Ground-state bootstrap of a Kerr oscillator and one linear mode with one-photon driving

Bosonic modes a and b have, with no cut-off on the number of quanta,
  H = a†²a² − 4a†a + 4b†b − 2(b† + b) + (a†b† + ab).
Bound its lowest eigenvalue E₀ on both sides.

Bounds, including derived ones, are rounded outwards (lower ones down, upper ones up). Widths and growth factors come from the printed numbers, and keep two significant digits.

Means are taken in a ground state, averaged over complex conjugation, so they are real. The equations of motion are
  [a, H] = 2a†a² − 4a + b†
  [b, H] = a† + 4b − 2
Stationarity, ⟨[O, H]⟩ = 0, gives
  O = a: 2⟨a†a²⟩ − 4⟨a⟩ + ⟨b⟩ = 0
  O = b: ⟨a⟩ + 4⟨b⟩ − 2 = 0
  O = a²: 4⟨a†a³⟩ − 6⟨a²⟩ + 2⟨b†a⟩ = 0
  O = a†b: −2⟨a†b†a²⟩ + ⟨a²⟩ + 8⟨b†a⟩ − ⟨b²⟩ − 2⟨a⟩ = 0
  O = ab: 2⟨a†a²b⟩ + ⟨a†a⟩ + ⟨b†b⟩ − 2⟨a⟩ + 1 = 0
No operator lowers the ground energy, so ⟨O†[H, O]⟩ ≥ 0:
  O = a: −2⟨a†²a²⟩ + 4⟨a†a⟩ − ⟨ab⟩ ≥ 0
  O = a†: 2⟨a†²a²⟩ + ⟨ab⟩ − 4 ≥ 0
  O = b: −⟨ab⟩ − 4⟨b†b⟩ + 2⟨b⟩ ≥ 0
  O = b†: ⟨ab⟩ + 4⟨b†b⟩ − 2⟨b⟩ + 4 ≥ 0
  O = a†a: −⟨ab⟩ ≥ 0
  O = a†b: 2⟨a†²b†a²b⟩ − ⟨a†a²b⟩ − 4⟨a†b†ab⟩ + ⟨b†ab²⟩ + 2⟨a†ab⟩ − 2⟨ab⟩ − 8⟨b†b⟩ + 2⟨b⟩ ≥ 0

For a short certificate, H equals −9.07 + v†Gv, where the positive pivots of G's Gaussian elimination show that it is a sum of squares:
  v = (b, a†a, b†, a, a†, 1), G = [3.90767, 0.291, 0, 0.052, 0.9042, −2.77; 0.291, 1, −0.291, −0.2717, 0.2717, −2.715; 0, −0.291, 0.09233, 0.0958, −0.052, 0.77; 0.052, −0.2717, 0.0958, 0.1461, 0, 0.8024; 0.9042, 0.2717, −0.052, 0, 0.2839, −1.0741; −2.77, −2.715, 0.77, 0.8024, −1.0741, 8.69377], pivots ≈ 3.9, 0.98, 0.0058, 0.035, 0.0013, 0.033
So E₀ ≥ −9.07.

By themselves, squares O†O with O above weight 2 add nothing, since their leading terms can't cancel. They count in the rows that impose both ⟨O†O⟩ ≥ 0 and ⟨O†[H, O]⟩ ≥ 0. The weights are 1 for a and 2 for b. The table has the least and greatest ⟨H⟩ that the constraints allow, for all O up to a weight, from exactly checked semidefinite duals. The width between them is relative to 1.86, the best upper bound's gain over the best coherent state, whose energy is about −7.002.

constraints | free moments | lower | upper | width | seconds
squares only | 16 | −8.955 | none | — | 0.02
both, weight 2 | 14 | −8.955 | −4.33 | 2.5 | 0.05
both, weight 3 | 33 | −8.8716 | −8.52 | 0.19 | 0.2
both, weight 4 | 60 | −8.8687 | −8.8603 | 0.0045 | 0.9
both, weight 5 | 102 | −8.86200 | −8.861841 | 8.5×10⁻⁵ | 5
both, weight 6 | 154 | −8.86186224 | −8.86186213 | 5.9×10⁻⁸ | 31

A trial state with 30 oscillator states a mode gives E₀ ≤ −8.86186215. With constraints left out at weight 4, each bound's distance from the opposite end of the best interval, [−8.86186224, −8.86186215], grows by the factor in brackets:

restriction | lower | upper
O above weight 2 only annihilates | −8.943 (×12) | −4.33 (×2900)
O above weight 2 has at most one creation operator | −8.8688 (×1.0) | −8.786 (×49)
no O above weight 2 mixes modes | −8.8711 (×1.4) | −8.68 (×120)
⟨O†[H, O]⟩ ≥ 0 only to weight 3, stationarity kept | −8.8695 (×1.1) | −8.74 (×78)
⟨O†O⟩ only to weight 3 | −8.8692 (×1.1) | −8.829 (×21)

With ⟨H⟩ at most the trial state's energy, the constraints bound other means, beside uncertified values.

mean of | certified at weight 4 | an optimum with squares only
a†a | [2.698, 2.721] | 2.71
b†b | [0.7340, 0.7405] | 0.75
a†²a² | [5.093, 5.187] | 5.05
a† + a | [−2.638, −2.595] | −2.49
a†² + a² | [1.931, 1.971] | 1.47
a†b + b†a | [−1.906, −1.872] | −1.76
a†b† + ab | [−2.820, −2.795] | −2.88
a†b†ab | [2.250, 2.270] | not fixed

The best coherent state, rounded to a = −1.5 and b = 0.9, gives E₀ ≤ −6.997. On the Fock states |2, 0⟩, |2, 1⟩, |3, 0⟩, |3, 1⟩, |3, 2⟩,
  H = [−6, −2, 0, √3, 0; −2, −2, 0, 0, √6; 0, 0, −6, −2, 0; √3, 0, −2, −2, −2√2; 0, √6, 0, −2√2, 2],
and the vector (1, 0.45, −0.63, −0.64, −0.29) gives E₀ ≤ −8.00. The ratio ⟨a†²a²⟩/⟨a†a⟩² is in [0.687, 0.713], so the number distribution is narrower than Poisson's. The covariance of a†a and b†b is positive, in [0.235, 0.290].